XY network of six spins with a staggered mode

With Pauli matrices X, Y, Z, and no cut-off on the quanta, whose energy is the unit,
H = h + a†a + gV(a + a†), g = 0.4,
h = 0.5(X₁ + X₂ + X₃ + X₄ + X₅ + X₆) + X₁X₂ + Y₁Y₂ + X₂X₃ + Y₂Y₃ + X₂X₄ + Y₂Y₄ + X₂X₅ + Y₂Y₅ + X₂X₆ + Y₂Y₆ + X₃X₄ + Y₃Y₄ + X₄X₅ + Y₄Y₅ + X₄X₆ + Y₄Y₆,
V = Z₁ − Z₂ + Z₃ + Z₄ + Z₅ + Z₆.
Enclose the lowest energy E.

Bounds are rounded outwards (lower ones down, upper ones up). Gaps come from the printed numbers.

h has the lowest level −8.4626. With |A|² = A†A, dropping |a + gV|² leaves h − 0.16V² ≥ −9.498, where
V² = 6 − 2(Z₁Z₂ − Z₁Z₃ − Z₁Z₄ − Z₁Z₅ − Z₁Z₆ + Z₂Z₃ + Z₂Z₄ + Z₂Z₅ + Z₂Z₆ − Z₃Z₄ − Z₃Z₅ − Z₃Z₆ − Z₄Z₅ − Z₄Z₆ − Z₅Z₆).
The bound ignores the commutators
C = [h, V] = −i(Y₁ − Y₂ + Y₃ + Y₄ + Y₅ + Y₆) + 4i(X₁Y₂ − Y₁X₂ − X₂Y₃ + Y₂X₃ − X₂Y₄ + Y₂X₄ − X₂Y₅ + Y₂X₅ − X₂Y₆ + Y₂X₆),
D = [V, C] = −2(X₁ + X₂ + X₃ + X₄ + X₅ + X₆) − 16(X₁X₂ + Y₁Y₂ + X₂X₃ + Y₂Y₃ + X₂X₄ + Y₂Y₄ + X₂X₅ + Y₂Y₅ + X₂X₆ + Y₂Y₆),
C†C = 166 + 8(X₁ + X₃ + X₄ + X₅ + X₆) + 40X₂ − 2(Y₁Y₂ + Y₂Y₃ + Y₂Y₄ + Y₂Y₅ + Y₂Y₆) − 32(Z₁Z₂ − X₁X₃ − X₁X₄ − X₁X₅ − X₁X₆ + Z₂Z₃ + Z₂Z₄ + Z₂Z₅ + Z₂Z₆ − X₃X₄ − X₃X₅ − X₃X₆ − X₄X₅ − X₄X₆ − X₅X₆) + 34(Y₁Y₃ + Y₁Y₄ + Y₁Y₅ + Y₁Y₆ + Y₃Y₄ + Y₃Y₅ + Y₃Y₆ + Y₄Y₅ + Y₄Y₆ + Y₅Y₆) − 8(X₁Y₂Y₃ + Y₁Y₂X₃ + X₁Y₂Y₄ + Y₁Y₂X₄ + X₁Y₂Y₅ + Y₁Y₂X₅ + X₁Y₂Y₆ + Y₁Y₂X₆ + Y₂X₃Y₄ + Y₂Y₃X₄ + Y₂X₃Y₅ + Y₂Y₃X₅ + Y₂X₃Y₆ + Y₂Y₃X₆ + Y₂X₄Y₅ + Y₂Y₄X₅ + Y₂X₄Y₆ + Y₂Y₄X₆ + Y₂X₅Y₆ + Y₂Y₅X₆) + 16(Y₁X₂Y₃ + Y₁X₂Y₄ + Y₁X₂Y₅ + Y₁X₂Y₆ + X₂Y₃Y₄ + X₂Y₃Y₅ + X₂Y₃Y₆ + X₂Y₄Y₅ + X₂Y₄Y₆ + X₂Y₅Y₆).

Eigenstates have ⟨[H, Va]⟩ = ⟨(C − V)a − gV²⟩ = 0. Adding cg times this and its adjoint turns the square into |a + g(1 − c)V − gcC|², and leaves h − g²[(1 + c²)V² − c(1 − c)D + c²C†C]. Its lowest level, a lower bound on E for any c, is at least −9.241 at c = 0.03, −9.115 at 0.05, −8.963 at 0.1, −9.053 at 0.15 and −9.457 at 0.2 (near the best of eleven values tried, 10 ms in all). For c = 0.1 the operator is
h − 0.1616V² + 0.0144D − 0.0016C†C.

The adiabatic bound works with the coordinate q = (a + a†)/2 instead. The zero-point energy of an oscillator of frequency κ gives a†a ≥ (1 − κ²)q² − (1 − κ)/2, and what is left can be minimized at each q. The lowest level of h + 0.8qV is concave in q, so it lies above its chords, and its slope is at most 4.8 in size. At q = 0, ±0.4, …, ±2.8 it is at least −8.463, −8.621, −9.099, −9.845, −10.782, −11.975, −13.536, −15.239. With κ = 0.25 the worst piece is −7.607 − 1.865q + 0.9375q² − 0.375, at q ≈ 0.995, so E ≥ −8.910. A finer and wider grid gives −8.884 at κ = 0.25, and a coherent state at q = 0 gives E ≤ −8.462.

Ritz gives −8.633 with 1 quantum, −8.691 with 2, −8.7303 with 4 and −8.73821 with 8. From below, E ≥ x if every 64×64 pivot Fₙ = h + n − x − (n + 1)g²VFₙ₊₁⁻¹V is positive, where a completed square shows Fₙ ≥ n/2 for large n. With that and Ritz at 33 quanta, E is in [−8.7383997, −8.7383996] (0.2 s). Relative to the shift from h's level (≈ 0.276) the gaps are 275% (square), 81% (commutator) and 53% (adiabatic).

uncertified means | h | V² | D | C†C
lowest level at c = 0 | −8.22 | 8.01 | 62.22 | 212.37
at c = 0.1 | −8.09 | 8.72 | 61.02 | 213.48
Ritz state, with ⟨a†a⟩ ≈ 0.37 | −8.02 | 7.77 | 60.67 | 225.96

As g varies, with the lower bounds on the left:
g | square | commutator (c) | adiabatic (κ) | E | coherent state
0.1 | −8.518 | −8.483 (0.1) | −8.483 (0.96) | [−8.474, −8.473] | −8.462
0.2 | −8.688 | −8.549 (0.1) | −8.538 (0.85) | [−8.508, −8.507] | −8.462
0.3 | −8.996 | −8.682 (0.1) | −8.639 (0.65) | [−8.578, −8.577] | −8.462
0.4 | −9.498 | −8.963 (0.1) | −8.884 (0.25) | [−8.739, −8.738] | −8.462
0.6 | −14.447 | −14.141 (0.05) | −14.568 (0) | [−14.083, −14.082] | −14.066
0.8 | −23.976 | −23.748 (0.03) | −24.213 (0) | [−23.719, −23.718] | −23.712